Closed-form bounds for a C₂₂H₁₆ hydrocarbon with four hexagons in the Hubbard model

The molecule is C₂₂H₁₆, with the SMILES C=C1C=C2C=CC=CC2=C2C=CC(=CC3=CC=CC=C3)C=C12. Its 22 carbons, numbered in that order, have one π orbital each, and the 25 bonds are 1–2–…–20, 21–22, 2–22, 4–9, 10–22, 13–21 and 15–20. The Hamiltonian is H = −t Σ hᵢⱼ + U Σ nᵢ↑nᵢ↓, where hᵢⱼ = Σσ (c†ᵢσ cⱼσ + h.c.) hops along a bond. Here t = 1 and U = 8, so energies are in units of t.

We bracket E₀, the lowest energy of this finite lattice model with 22 π electrons, from the bond graph and its spectrum. Working figures are rounded, while bounds come from interval arithmetic.

Bounds are rounded outwards (lower ones down, upper ones up), and working figures to the nearest. Gaps and percentages come from the printed bounds, and a percentage after “at least” is rounded down.

The graph is bipartite, with the 11 atoms 1, 3, 5, 7, 9, 11, 13, 15, 17, 19 and 22 on one sublattice and 11 on the other, so by Lieb's theorem the ground state has spin 0. Its adjacency matrix A has no zero eigenvalues, and the eigenvalues are ±x, where y = x² solves y¹¹ − 25y¹⁰ + 265y⁹ − … − 4 = 0. So x = 2.48386, 2.18545, 1.97216, 1.70875, 1.48591, 1.20236, 1.13487, 1, 0.84224, 0.76626 and 0.08355. Dropping the repulsion gives E₀ ≥ −2Σx ≥ −29.731.

Langer and Mattis's bound splits H − 44 by spin, into two copies of Tσ + 2Σsᵢ(nᵢσ − ½), where Tσ is one spin's hopping and sᵢ = 2nᵢ,−σ − 1 = ±1 is conserved. With s the diagonal matrix of those signs, each is at least −½tr√(A² + 4 − 2(As + sA)). Changing sign on one sublattice reverses only the last term, so by concavity it can be dropped:
E₀ ≥ 44 − tr√(A² + 4) ≈ 44 − 2(3.1890 + 2.9625 + 2.8088 + 2.6306 + 2.4916 + 2.3336 + 2.2995 + 2.2361 + 2.1701 + 2.1418 + 2.0017) = −10.5306, and the certified bound is E₀ ≥ −10.531.

Counting closed walks avoids the eigenvalues. From tr A² = 50, Jensen's inequality gives E₀ ≥ 44 − 22√(25/11 + 4) ≥ −11.100. The graph has 25 bonds, 35 two-bond paths, 48 three-bond paths, seven three-armed stars and four 6-cycles, so tr A⁴ = 2×25 + 4×35 = 190 and tr A⁶ = 2×25 + 12×35 + 6×48 + 12×7 + 12×4 = 890. The Gauss rule with these moments of y = x² has nodes at the roots of y² − 6y + 5, 1.000 and 5.000, with weights 15.000 and 7.000. It can only overestimate √(y + 4), whose fourth derivative is negative, so E₀ ≥ −10.542, which recovers 98% of the 0.569 that Jensen lost.

For upper bounds, let the two spins fill the negative levels of −A with opposite staggered potentials ±Δ. At Δ = 3.7, with ω = √(x² + Δ²), each eigenvalue ±x contributes −x²/ω to the hopping energy and Δ/ω to the total staggered moment.

x | eigenvalues | ω | x²/ω | Δ/ω
2.48386 | 2 | 4.456 | 1.385 | 0.830
2.18545 | 2 | 4.297 | 1.112 | 0.861
1.97216 | 2 | 4.193 | 0.928 | 0.882
1.70875 | 2 | 4.076 | 0.716 | 0.908
1.48591 | 2 | 3.987 | 0.554 | 0.928
1.20236 | 2 | 3.890 | 0.372 | 0.951
1.13487 | 2 | 3.870 | 0.333 | 0.956
1.00000 | 2 | 3.833 | 0.261 | 0.965
0.84224 | 2 | 3.795 | 0.187 | 0.975
0.76626 | 2 | 3.779 | 0.155 | 0.979
0.08355 | 2 | 3.701 | 0.002 | 1.000

The hopping energy is −12.010, and the moment per atom is m = 0.9305. Each atom's double occupancy is (1 − mᵢ²)/4, and uneven moments only lower the total, so this spin-density wave's repulsion is at most 44(1 − m²) ≈ 5.903, and E₀ ≤ −6.107. A self-consistent unrestricted determinant reaches −6.117, with |n↑ − n↓| = 0.97 (1), 0.94 (3, 5, 6, 7, 8, 11, 12, 14, 16, 17, 18, 19, 20, 21) and 0.91 (2, 4, 9, 10, 13, 15, 22) on the atoms in brackets.

A product of singlets puts the six-electron ground state on the hexagons {4, 5, 6, 7, 8, 9}, {10, 11, 12, 13, 21, 22} and {15, 16, 17, 18, 19, 20} (at most −2.0481 each) and the two-electron one on 2–3 (4 − √20 = −0.4721), and leaves one electron on each of atoms 1 and 14. The other six bonds average to zero, so E₀ ≤ −6.616.

With the product of singlets, −10.531 ≤ E₀ ≤ −6.616, a gap of 59% of that state's binding energy from separate atoms. A matrix-product state of bond dimension 200 reaches −7.883, so at least 32% of that gap is on the upper side. The ground state is also a trial state at any other U′, with energy E₀ + (U′ − 8)D, where D = Σ⟨nᵢ↑nᵢ↓⟩. Langer and Mattis's bound is −16.249 at U′ = 4 and −5.189 at U′ = 18.5, so (−5.189 + 7.883)/10.5 ≤ D ≤ (−7.883 + 16.249)/4. The mean double occupancy D/22 therefore lies between 0.011 and 0.096.